Three different atoms in a one-dimensional trap

Atoms A, B and C of masses 3, 6 and 2 move on a continuous line, each in a harmonic trap with ħ = ω = 1. Pairs repel by gδ(x − x′), with g(AB) = 2, g(AC) = 0.5 and g(BC) = 2. E is the second level of odd parity of the internal motion, without the centre of mass's ½.

Bounds are rounded outwards (lower ones down, upper ones up). Gaps come from the printed numbers.

In mass-scaled coordinates this is a plane oscillator, where a pair of reduced mass μ makes a δ line of strength γ = g√μ: 2√2 = 2.8284 for AB, 0.5√(6/5) = 0.54772 for AC and 2√(3/2) = 2.4495 for BC. Each ordering fills a wedge of angle φ, with cos²φ = 2 × (6/5)/3² = 4/15 (58.91°) for BAC, cos²φ = 2 × (3/2)/6² = 1/12 (73.22°) for ABC and cos²φ = (6/5) × (3/2)/2² = 9/20 (47.87°) for ACB. Free levels are 2, 2, 4, 4, 4, 4, 6, 6, …, and hard cores on all three pairs give 1 + 180°/58.91° in BAC, so 2 ≤ E ≤ 4.056.

In the free states with (1, 0) and (0, 1) quanta along and across AB, √π V = 2.8284 × [[1, 0], [0, 0]] + 0.54772 × [[4/15, 0.4422], [0.4422, 11/15]] + 2.4495 × [[1/12, −0.2764], [−0.2764, 11/12]] ≈ [[3.179, −0.435], [−0.435, 2.647]], with eigenvalues 2.403 and 3.423, so first order estimates 2 + 3.423/√π = 3.931.

Weinstein weakens each line by letting it act on only n Hermite modes. With G their free resolvent, each negative eigenvalue of 1/γ + G(ε) is a level lifted above ε. Take ε = 2.92 and the mode x exp(−x²/2), which leaves 1.42 for the motion across. On one line G = Γ(−0.46)/2Γ(0.04) = −0.0731. Between lines whose directions differ by θ, √π G = Σⱼ C(2j, j) 4⁻ʲ cos²ʲ⁻¹θ (cos²θ − 2j sin²θ)/(2j + 2 − ε):
AB and AC, θ = 58.91°: √(4/15) × [−1/0.92 − (3/5)/1.08 − (4/15)/3.08 − (62/675)/5.08 − (98/3375)/7.08 + …], so the whole series gives G = −0.5106
AB and BC, θ = 73.22°: √(1/12) × [−1/0.92 − (7/8)/1.08 − (43/384)/3.08 − (325/27648)/5.08 − 0.00115/7.08 + …], so G = −0.3153
AC and BC, θ = 180° − 47.87°: −√(9/20) × [−1/0.92 − (13/40)/1.08 − (189/640)/3.08 − (4617/25600)/5.08 − 0.0984/7.08 + …], so G = 0.5839.
On AB, AC and BC, 1/γ + G = [[0.3536 − 0.0731, −0.5106, −0.3153], [−0.5106, 1.8257 − 0.0731, 0.5839], [−0.3153, 0.5839, 0.4082 − 0.0731]], with eigenvalues −0.0091, 0.230 and 2.15. Of two free levels under 2.92, one can stay, so E ≥ 2.92. At 2.97, [[0.327, −0.503, −0.313], [−0.503, 1.799, 0.569], [−0.313, 0.569, 0.381]] lifts zero of two, too few.

Rayleigh–Ritz with polynomials in each wedge's polar coordinates gives upper bounds. Gaps are relative to the shift from 2, about 0.941.
n | trial functions | lower | upper | gap | time
1 | 6 | 2.92 | 3.20 | 30% | 70 ms
2 | 18 | 2.9401 | 2.9448 | 0.50% | 80 ms
4 | 60 | 2.94119 | 2.94137 | 0.019% | 90 ms
8 | 126 | 2.941331 | 2.941356 | 0.0027% | 0.13 s
16 | 270 | 2.9413517 | 2.9413557 | 0.00043% | 0.27 s
32 | 432 | 2.94135493 | 2.94135560 | 7.1×10⁻⁵% | 0.61 s
So 2.94135493 ≤ E ≤ 2.94135560. Eight modes give 2.832 without AB (whose trial ⟨V⟩ is 0.190), 2.940 without AC (whose trial ⟨V⟩ is 0.001) and 2.825 without BC (whose trial ⟨V⟩ is 0.209).

The same methods enclose the other low levels of this symmetry.
level | free | bounds (lower at n = 8) | all cores hard
lowest | 2 | [2.765177, 2.765203] | 1 + 180°/73.22° ≈ 3.458 in ABC
third | 4 | [4.165235, 4.165239] | 1 + 180°/47.87° ≈ 4.760 in ACB
fourth | 4 | [4.690376, 4.690458] | 3 + 180°/73.22° ≈ 5.458 in ABC
fifth | 4 | [4.866109, 4.866192] | 1 + 360°/73.22° ≈ 5.917 in ABC
sixth | 4 | [5.142968, 5.142970] | 3 + 180°/58.91° ≈ 6.056 in BAC

Scaling all couplings:
g(AB), g(AC), g(BC) | lower at n = 16 | upper
0.2, 0.05, 0.2 | 2.1774341 | 2.1774342
1, 0.25, 1 | 2.6497955 | 2.6497970
4, 1, 4 | 3.1774290 | 3.1774360
20, 5, 20 | 3.8148361 | 3.8148460